Bounding an observable with 2-RDM conditions: 6 electrons in 6 orbitals of the molecule SC1C=NO1 with its C2–H7 bond stretched to 1.75 Å

The molecule C₂H₃NOS (SMILES SC1C=NO1, with its heavy atoms numbered from the left), with its C2–H7 bond stretched from 1.09 to 1.75 Å. Bond lengths in Å: C2–C3 1.49; C3–N 1.29. We keep 6 electrons in 6 atom-centred combinations of RHF/6-31G orbitals, and freeze the other 40. They are 1 = sp(C2→C3), 2 = sp(C3→C2), 3 = sp(C2→H7), 4 = s(H7), 5 = p(C3), 6 = p(N).

H = Σ h_pq E_pq + ½ Σ (pq|rs)(E_pq E_rs − δ_qr E_ps), where E_pq = a_p†a_q + b_p†b_q, and a and b annihilate up and down electrons. Our bounds are for this finite model, defined by these rounded integrals, with h_pq = h_qp, (pq|rs) = (qp|rs) = (rs|pq) and all others zero. Repulsion integrals under 3 were replaced by their mean field. All energies are in millihartree.
h11 = −2549, h22 = −2490, h33 = −2337, h44 = −1681, h55 = −2205, h66 = −1878, h12 = −495, h13 = −114, h14 = −19, h15 = −11, h16 = 4, h23 = 16, h24 = −6, h25 = −17, h26 = −1, h34 = −124, h35 = −97, h36 = 5, h45 = 2, h46 = −6, h56 = −145
(11|11) = 818, (11|22) = 500, (11|33) = 605, (11|44) = 276, (11|55) = 374, (11|66) = 271, (22|22) = 803, (22|33) = 356, (22|44) = 208, (22|55) = 605, (22|66) = 337, (33|33) = 701, (33|44) = 355, (33|55) = 290, (33|66) = 233, (44|44) = 682, (44|55) = 188, (44|66) = 160, (55|55) = 609, (55|66) = 346, (66|66) = 732
(12|12) = 14, (13|13) = 60, (15|15) = 3, (23|23) = 6, (25|25) = 65, (34|34) = 9, (56|56) = 5
(11|12) = 22, (11|13) = 12, (11|14) = 10, (11|24) = −3, (11|34) = −25, (11|35) = 3, (11|36) = 4, (11|56) = −5, (22|12) = 20, (22|13) = 7, (22|14) = 7, (22|23) = −31, (22|24) = −10, (22|26) = 3, (22|34) = −8, (22|35) = 6, (22|36) = 4, (22|56) = −12, (33|12) = −4, (33|13) = 26, (33|15) = 3, (33|23) = 19, (33|25) = 6, (33|34) = −11, (33|35) = −6, (33|56) = −3, (44|13) = 17, (44|14) = −7, (44|15) = 4, (44|23) = 12, (44|25) = 10, (44|36) = −3, (44|46) = 6, (55|13) = 6, (55|14) = 5, (55|23) = −22, (55|24) = −6, (55|34) = −5, (55|36) = 3, (55|56) = −7, (66|14) = 3, (66|23) = −11, (66|34) = −5, (66|36) = 3, (66|46) = 4, (66|56) = −12
(12|13) = 3, (12|23) = −3, (12|35) = 3, (13|14) = −6, (13|15) = 5, (13|25) = 14, (13|34) = 3, (15|25) = 4, (23|25) = 6, (25|26) = −3, (25|35) = −4

We want two-sided bounds on A = E61², twice the amplitude for moving a pair from sp(C2→C3) to p(N), in the lowest singlet. Which conditions matter for it? The variational 2-RDM (two-electron reduced density matrix) lower bound, or bootstrap, is a semidefinite program. Its unknowns are the one- and two-body moments (expectation values), and it minimizes ⟨H⟩ under conditions that the true state meets. The moments that it finds, the minimizer, need not be those of any state. They can be taken real, and averaged over spin rotations. We start with the sum rules ⟨N⟩ = 6, ⟨E_pq N⟩ = 6⟨E_pq⟩ and ⟨S²⟩ = 0, and with ⟨O†O⟩ ≥ 0 for every O that removes two electrons (the P condition), adds two (Q) or moves one (G). To bound A, we minimize ⟨A⟩ or ⟨−A⟩ instead, with the ceiling ⟨H⟩ ≤ −9353.12, which is just above the energy of the trial state. At each step we try further conditions, going on to larger ones, up to a limit, if none gains much. We shortlist them by their results, and from that list keep the cheapest that narrows the range at least two thirds as much as the best. Tables also give the gain in the energy bound.

For orbital 1, say, α1 = a1†a1, β1 = b1†b1, α1′ = 1 − α1, n1 = E11, q1 = n1 − 1, and S1 is its spin. A configuration lists the number of electrons in each orbital. We compare with a trial state, here the lowest singlet eigenvector, at −9353.130. Its main configurations, with their weights rounded down, are 111111 28.1%, 201111 10.7%, 021111 9.5%, 112011 6.7%, 111102 6.4%, 111120 4.9%. Numbers are computed in floating point unless they are called proved. Proved bounds are rounded outwards. Unproved energies and gains can be off by 1 in their last digit, as we round them so that they add up. Working uses the printed numbers, an expectation value given without working uses the unrounded moments, and a 0 may be a small number rounded.

The trial state has ⟨A⟩ = −0.0050. Adding λA to H, made Hermitian, would change its energy by λ⟨A⟩ − ½χλ² to second order, with χ = 0.08 per hartree. So actual states with a small extra energy g can shift ⟨A⟩ by about √(2χg). P, Q and G bound the energy by −9359.048, which is g = 5.928 below the ceiling, and that suggests a range of ±0.0308. Diagonalizing H + λA for all λ shows that actual singlet states within that g shift it by −0.0320 and +0.0311 at most.

Step 1. The range is −0.0475 to 0.0333, a width of 0.0808. We always look at the end that is further from the trial state's value. Here that is the lower end, the minimizer of ⟨A⟩. We show a few of the moments, rounded, in units of 10⁻⁴. We mostly pick ones that differ a lot from the trial state's, or that A or a test below depends on.
moment | meaning | trial state | minimizer
S1·S3 | spin correlation of sp(C2→C3) and sp(C2→H7) | 131 | 305
S1·S6 | spin correlation of sp(C2→C3) and p(N) | 172 | 84
S4·S6 | spin correlation of s(H7) and p(N) | −520 | −785
E53 | an electron from sp(C2→H7) to p(C3) | 2139 | 2367
E52² | a pair from sp(C3→C2) to p(C3) | −57 | −465
E61² | a pair from sp(C2→C3) to p(N) | −50 | −475
E12E53 | electrons from sp(C3→C2) to sp(C2→C3) and from sp(C2→H7) to p(C3) | 2402 | 3016
Against the trial state, the minimizer changes the terms of H that move no electrons by −4.69. Among the others, it saves most on moving an electron from sp(C2→H7) to p(C3) (−4.48), then a pair from sp(C3→C2) to p(C3) (−2.65).

To find the numbered tests, we scan thousands of simple inequalities at the minimizer, and pick a few that it breaks, favouring short ones with a large estimated gain.

Erdahl's T1 condition is ⟨O†O + OO†⟩ ≥ 0 for any sum O of products of three annihilators. The three-body terms cancel.
(1) This tests the amplitude for moving two electrons from sp(C3→C2) and sp(C2→H7) to sp(C2→C3) and p(C3) with the T1 operators u = a1a5a6 and v = a2a3a6, writing (u,v) for ⟨u†v + vu†⟩.
(u,u) = ⟨α1α5α6 + α1′α5′α6′⟩ = ⟨1 − α1 − α5 − α6 + α1α5 + α1α6 + α5α6⟩ = 10000 − 5102 − 4837 − 5213 + 2522 + 2624 + 173 = 167
(v,v) = ⟨α2α3α6 + α2′α3′α6′⟩ = ⟨1 − α2 − α3 − α6 + α2α3 + α2α6 + α3α6⟩ = 10000 − 4892 − 5280 − 5213 + 2595 + 2580 + 2944 = 2734
(u,v) = ⟨a1†a5†a3a2⟩ = 714
For O = 4u − v, (O,O) = 16(167) + 2734 − 8(714) = −306, which is impossible. The trial state gives 75.

T2 is like T1, but for products of a creator followed by two annihilators. Three sets in braces give the orbitals for each of O's three factors. Doublet or quartet limits O to that spin. We can ask that a few orbitals have a positive reduced density matrix, with only the electron numbers and spins that the other orbitals can complete. Its higher moments are new unknowns, shared with any other condition on those orbitals. The Brillouin conditions are ⟨[H, E_pq]⟩ = 0, which holds in any eigenstate. The stability condition is ⟨[O†, [H, O]]⟩ ≥ 0 for every combination O of the E_pq, which keeps N and S and so can't lower the energy.
A condition's cost is its number of Lagrange multipliers: one for an equation or inequality, and r(r + 1)/2 for each spin block with r rows, which makes 2034 for P, Q and G.
To search for good orbitals for a type of condition, we estimate the gains of many choices for the end that we look at, solve with up to three of the most promising, and list the best for that end. Other candidates may just take the orbitals of a numbered test. In all we solve with 13 conditions, and list 8.
condition | cost | energy gain | least ⟨A⟩ | greatest ⟨A⟩ | width
(1) with any coefficients | 3 | 0.080 | −0.0465 | 0.0331 | 0.0796
Brillouin conditions | 15 | 0.000 | −0.0474 | 0.0332 | 0.0806
T1 on {6}{1,2}{3,5} | 46 | 0.151 | −0.0464 | 0.0330 | 0.0794
quartet T2 on {1,2,3,6}†{1,5}{2,5} | 78 | 0.274 | −0.0450 | 0.0316 | 0.0766
T1 on {6}{2,5}{1,3,5,6} | 106 | 0.915 | −0.0433 | 0.0302 | 0.0735
density matrices of {1,2,3}, {3,4,5} and {4,5,6} | 315 | 1.407 | −0.0414 | 0.0272 | 0.0686
T2 on {3,4,6}†{3,6}{4,5} | 378 | 0.535 | −0.0456 | 0.0319 | 0.0775
stability condition | 666 | 0.000 | −0.0475 | 0.0324 | 0.0799
The Brillouin conditions close 0% of the energy gap, and under 1% of the range. We keep the density matrices of {1,2,3}, {3,4,5} and {4,5,6}.

Step 2. We look at the lower end, the minimizer of ⟨A⟩.
moment | meaning | trial state | minimizer
S3·S6 | spin correlation of sp(C2→H7) and p(N) | 263 | 351
S4·S6 | spin correlation of s(H7) and p(N) | −520 | −635
E53 | an electron from sp(C2→H7) to p(C3) | 2139 | 2279
E61² | a pair from sp(C2→C3) to p(N) | −50 | −414
E61E52 | electrons from sp(C2→C3) to p(N) and from sp(C3→C2) to p(C3) | 81 | 642

(2) This tests the amplitude for moving two electrons from sp(C2→C3) and sp(C3→C2) to p(C3) and p(N) with the T2 operators u = b6†a1a2, v = b1†a1a5 and w = b2†a1a6.
(u,u) = ⟨α1α2β6′ + α1′α2′β6⟩ = ⟨β6 + α1α2 − α1β6 − α2β6⟩ = 5214 + 11 − 2559 − 2653 = 13
(v,v) = ⟨α1β1′α5 + α1′β1α5′⟩ = ⟨β1 − α1β1 + α1α5 − β1α5⟩ = 5102 − 2219 + 2504 − 2619 = 2768
(w,w) = ⟨α1β2′α6 + α1′β2α6′⟩ = ⟨β2 − α1β2 + α1α6 − β2α6⟩ = 4889 − 2883 + 2640 − 2653 = 1993
(u,v) = ⟨−a5†b6†b1a2⟩ = −332
(u,w) = ⟨−a6†b6†b2a2⟩ = 182
(v,w) = ⟨−a6†b1†b2a5⟩ = −2051
For O = 11u + 2v + w, (O,O) = 121(13) + 4(2768) + 1993 + 44(−332) + 22(182) + 4(−2051) = −4170, which is impossible. The trial state gives 4387.

T2′ extends T2 by letting each of its two squares add its own single annihilators, on any of the same orbitals, to O. A triangle inequality says that the probabilities of an occupation pattern on three spin orbitals and of its opposite have a nonnegative sum.
We solve with 12 conditions, and list 8.
condition | cost | energy gain | least ⟨A⟩ | greatest ⟨A⟩ | width
(2) alone | 1 | 0.000 | −0.0387 | 0.0272 | 0.0659
(2) with any coefficients | 6 | 0.000 | −0.0386 | 0.0269 | 0.0655
Brillouin conditions | 15 | 0.037 | −0.0413 | 0.0271 | 0.0684
density matrix of {1,2,6} | 105 | 0.296 | −0.0366 | 0.0247 | 0.0613
doublet T2 on {1,2,5}†{2}{1,5,6} | 171 | 0.221 | −0.0396 | 0.0268 | 0.0664
density matrices of {1,2,4}, {1,2,5} and {1,2,6} | 315 | 1.064 | −0.0346 | 0.0226 | 0.0572
all triangle inequalities | 440 | 0.000 | −0.0414 | 0.0272 | 0.0686
T2′ on {1,2,6}†{1,2}{1,5} | 480 | 0.376 | −0.0392 | 0.0267 | 0.0659
We keep the density matrices of {1,2,4}, {1,2,5} and {1,2,6}.

Step 3. We look at the lower end, the minimizer of ⟨A⟩.
moment | meaning | trial state | minimizer
q1q6 | excess electrons in sp(C2→C3) times excess electrons in p(N) | −173 | −275
S2·S3 | spin correlation of sp(C3→C2) and sp(C2→H7) | −139 | −189
S4·S6 | spin correlation of s(H7) and p(N) | −520 | −585
E53 | an electron from sp(C2→H7) to p(C3) | 2139 | 2235
E61² | a pair from sp(C2→C3) to p(N) | −50 | −346

(3) This tests the amplitude for moving two electrons from sp(C3→C2) and sp(C2→H7) to sp(C2→C3) and p(C3) with the T1 operators u = a1a5a6, v = a2a3a6 and w = a2a4a5.
(u,u) = ⟨α1α5α6 + α1′α5′α6′⟩ = ⟨1 − α1 − α5 − α6 + α1α5 + α1α6 + α5α6⟩ = 151
(v,v) = ⟨α2α3α6 + α2′α3′α6′⟩ = ⟨1 − α2 − α3 − α6 + α2α3 + α2α6 + α3α6⟩ = 2636
(w,w) = ⟨α2α4α5 + α2′α4′α5′⟩ = ⟨1 − α2 − α4 − α5 + α2α4 + α2α5 + α4α5⟩ = 2581
(u,v) = ⟨a1†a5†a3a2⟩ = 654
(u,w) = ⟨−a1†a6†a4a2⟩ = 480
(v,w) = ⟨a3†a6†a5a4⟩ = 2160
For O = 17u − 5v + w, (O,O) = 289(151) + 25(2636) + 2581 − 170(654) + 34(480) − 10(2160) = −4340, which is impossible. The trial state gives 1384.

Braces limit O to some orbitals.
We solve with 15 conditions, and list 9.
condition | cost | energy gain | least ⟨A⟩ | greatest ⟨A⟩ | width
(3) with any coefficients | 6 | 0.112 | −0.0338 | 0.0222 | 0.0560
Brillouin conditions | 15 | 0.030 | −0.0343 | 0.0224 | 0.0567
T2 on {1,2} | 39 | 0.000 | −0.0346 | 0.0226 | 0.0572
T1 on {1,2}{3,5}{4,6} | 172 | 0.153 | −0.0335 | 0.0221 | 0.0556
all triangle inequalities | 440 | 0.000 | −0.0346 | 0.0226 | 0.0572
T1 on {1,2,5}{2,3,6}{3,5,6} | 583 | 0.873 | −0.0293 | 0.0182 | 0.0475
stability condition | 666 | 0.000 | −0.0346 | 0.0226 | 0.0572
T2 on {2,3,6}†{3,6}{4,5,6} | 681 | 0.224 | −0.0334 | 0.0217 | 0.0551
density matrix of {2,3,5,6} | 860 | 1.676 | −0.0266 | 0.0148 | 0.0414
We keep the density matrix of {2,3,5,6}.

Step 4. We look at the lower end, the minimizer of ⟨A⟩.
moment | meaning | trial state | minimizer
S1·S6 | spin correlation of sp(C2→C3) and p(N) | 172 | 218
S2·S6 | spin correlation of sp(C3→C2) and p(N) | −182 | −235
E52² | a pair from sp(C3→C2) to p(C3) | −57 | −250
E61² | a pair from sp(C2→C3) to p(N) | −50 | −266
E43q1 | an electron from sp(C2→H7) to s(H7), times excess electrons in sp(C2→C3) | 215 | 293

(4) This tests the amplitude for moving an electron from sp(C2→H7) to s(H7) with the T2 operators u = b4†a1a2, v = b3†a1a2 and w = b1†a1a3.
(u,u) = ⟨α1α2β4′ + α1′α2′β4⟩ = ⟨β4 + α1α2 − α1β4 − α2β4⟩ = 4684 + 18 − 2504 − 2183 = 15
(v,v) = ⟨α1α2β3′ + α1′α2′β3⟩ = ⟨β3 + α1α2 − α1β3 − α2β3⟩ = 5275 + 18 − 2562 − 2705 = 26
(w,w) = ⟨α1β1′α3 + α1′β1α3′⟩ = ⟨β1 − α1β1 + α1α3 − β1α3⟩ = 5107 − 2233 + 2657 − 2562 = 2969
(u,v) = ⟨b4†b3 − b4†b3α1 − b4†b3α2⟩ = 4354 − 2256 − 2131 = −33
(u,w) = ⟨−a3†b4†b1a2⟩ = −125
(v,w) = ⟨−a3†b3†b1a2⟩ = −9
For O = 18u + 14v + w, (O,O) = 324(15) + 196(26) + 2969 + 504(−33) + 36(−125) + 28(−9) = −8459, which is impossible. The trial state gives 5922.

We solve with 12 conditions, and list 6.
condition | cost | energy gain | least ⟨A⟩ | greatest ⟨A⟩ | width
(4) with any coefficients | 6 | 0.012 | −0.0264 | 0.0148 | 0.0412
Brillouin conditions | 15 | 0.012 | −0.0264 | 0.0147 | 0.0411
T1 on {3,4}{2,3,4}{1,2,4,5} | 328 | 0.168 | −0.0249 | 0.0133 | 0.0382
T2 on {1,2,3,4}†{2}{1,3,4} | 378 | 0.036 | −0.0263 | 0.0146 | 0.0409
density matrix of {1,2,3,5} | 860 | 0.903 | −0.0199 | 0.0088 | 0.0287
T1 on {1,2,3,4,5} | 875 | 0.542 | −0.0231 | 0.0112 | 0.0343
We keep the density matrix of {1,2,3,5}.

For comparison, we add whole conditions to P, Q and G in place of ours.
condition | cost | energy gap | width | width with the Brillouin conditions too
all of T1 | 2695 | 0.959 | 0.0266 | 0.0266
all of T2′ | 30201 | 0.125 | 0.0095 | 0.0095

For the conditions that we kept, the Lagrange multipliers write A and −A as constants plus terms with nonnegative expectation values (sum-of-squares certificates, too long to print). Rounding them and the trial state, checking in exact arithmetic and rounding the result outwards proves −0.0200 ≤ ⟨A⟩ ≤ 0.0089.